Bose–Hubbard model on the simple orthorhombic lattice at filling 1

Each site of the infinite simple orthorhombic lattice holds any number of bosons, n = b†b. A site has 2 a-axis bonds, 2 b-axis bonds and 2 c-axis bonds.
H = −Σ_a-axis K_ij − 2 Σ_b-axis K_ij − 2 Σ_c-axis K_ij + Σ u_i, with K_ij = b_i†b_j + h.c. and u = 6n(n − 1).
Bound e, the lowest energy per site at mean density ⟨n⟩ = 1.

Bounds and percentage ranges are rounded outwards (lower ends down, upper ends up). Gaps and other percentages come from the printed numbers.

Anderson's bound writes H as a sum of overlapping cluster Hamiltonians h, each at least its lowest level. Single bonds need no chemical potential here. Each h conserves N = Σ n, so small N can be diagonalized (levels at or near the minimum are rounded down, to certified floors). For the tail of large N, h is bounded by a sum of one-site floors, since ±K_ij ≤ n_i + n_j.
An a-axis bond has h = −K₁₂ + 0.1(u₁ + u₂). On |1, 1⟩, |2, 0⟩ (symmetrized) it is [0, −2; −2, 1.2]. For N = 0…4 the lowest levels are 0, −1, −1.4881, −1.4, −0.734. For whole n the floor is 0.6n² − 1.6n ≥ n − 2.8 on each end, so h ≥ N − 5.6, which is at least −0.6 from N = 5 on.
A b-axis bond has 2 times the h of an a-axis bond.
A c-axis bond has 2 times the h of an a-axis bond.
So e ≥ −1.4881 − 2.9762 − 2.9762 ≥ −7.441.

For the star of bonds around a site, let h be 0.56u + 0.25n at the centre, plus the mean of 0.08u + 0.35n − K over its 2 a-axis neighbours, plus the mean of 0.18u + 0.49n − 2K over its 2 b-axis neighbours, plus the mean of 0.18u + 0.49n − 2K over its 2 c-axis neighbours. For N = 0…10 the lowest levels are 0, −1.878, −2.924, −3.637, −4.118, −4.419, −4.565, −4.5696, −4.437, −4.168, −3.766, and none is below −3.232 from there to N = 15. For whole n the floor is 3.36n² − 8.11n ≥ n − 5.75 on the centre, 0.24n² − 0.565n ≥ n − 2.535 on each of 2 tips, 0.54n² − 1.295n ≥ n − 2.43 on each of 2 tips and 0.54n² − 1.295n ≥ n − 2.43 on each of 2 tips, so h ≥ N − 20.54, which is at least −4.54 from N = 16 on. The stars add up to H with u replaced by u + 1.58n, so e ≥ −1.58 − 4.5696 ≥ −6.150.

Trial states bound e from above. The best Gutzwiller product of one-site states that was found has probabilities P(0), P(1), … ≈ 0.248, 0.530, 0.198, 0.023, 0.001, <0.001, … with |⟨b⟩| = 0.95. From its unrounded amplitudes, on-site energy 3.2933 and hopping −8.9926 give e ≤ −5.699. Products of clusters of 2 sites, holding 1/2 of the c-axis bonds, give −5.721. Those of 4 sites, holding 1/2 of the b-axis bonds and 1/2 of the c-axis bonds, give −5.747.

In the table, a cluster's bonds first have equal weights within a class, each with its share of its ends. Then each u, n and bond gets its own weight. The chemical potential is optimized for every entry. Sectors up to the listed N are certified one by one, on symmetric states, which hold the lowest level by Perron–Frobenius. Gaps from the reweighted bounds to −5.747 are relative to T = 8.99, the size of the hopping energy in the cluster product.
clusters | sites | N ≤ | states in the largest sector | e ≥ (equal) | e ≥ (reweighted) | gap | seconds
bonds | 2, 2, 2 | 24 | 13 | −7.441 | −7.441 | 19% | 0.3
4-rings | 4, 4, 4 | 10 | 76 | −6.571 | −6.548 | 8.9% | 0.2
stars | 7 | 17 | 18876 | −6.159 | −6.150 | 4.5% | 5

Once averaged over the lattice's symmetries, a state has the same ⟨n⟩, ⟨u⟩ and ⟨K⟩ throughout each class, and reweighting exploits that. The optimum of the equally weighted stars has these uncertified averages:
part | averages | its best share of the class's u or K
α: 1 site of degree 6 | ⟨n⟩ = 1.00, ⟨u⟩ = 3.12 | 0.56
β: 2 sites of degree 1 | ⟨n⟩ = 0.99, ⟨u⟩ = 2.73 | 0.08
γ: 2 sites of degree 1 | ⟨n⟩ = 1.00, ⟨u⟩ = 2.90 | 0.18
δ: 2 sites of degree 1 | ⟨n⟩ = 1.00, ⟨u⟩ = 2.90 | 0.18
2 a-axis bonds α–β | ⟨K⟩ = 1.79 | 1.00
2 b-axis bonds α–γ | ⟨K⟩ = 1.84 | 1.00
2 c-axis bonds α–δ | ⟨K⟩ = 1.84 | 1.00
After reweighting, ⟨u⟩ = 3.00 on sites, ⟨K⟩ = 1.81 on a-axis bonds, ⟨K⟩ = 1.84 on b-axis bonds and ⟨K⟩ = 1.84 on c-axis bonds. Leaving the weights of n or of u unoptimized gives −6.152 or −6.159. With all weights free, also making equivalent sites agree on every P(n) up to n = 4 adds nothing visible. At the reweighted optimum (−6.150) the 7-site cluster has N = 7, and P(n) ≈ 0.232, 0.555, 0.196, 0.017, <0.001, … on a site of degree 6, against 0.245, 0.534, 0.198, 0.022, 0.001, <0.001, … in the cluster product. Thus −6.150 ≤ e ≤ −5.747, and the Gutzwiller bound is too high by 0.53% to 5.1% of T.

With the hopping scaled by s, using reweighted 4-rings:
s | e ≥ | Gutzwiller e ≤ | its largest |⟨b⟩|
1/4 | −0.558 | −0.064 | 0.52
1/2 | −2.173 | −1.498 | 0.86
3/4 | −4.277 | −3.505 | 0.92
5/4 | −8.895 | −7.984 | 0.96
3/2 | −11.283 | −10.322 | 0.97
2 | −16.130 | −15.093 | 0.98
As e is concave in s, the true hopping energy at s = 1 is at least (−16.13 + 5.747)/1 = −10.383 and at most (−5.747 + 2.173)/0.5 = −7.148.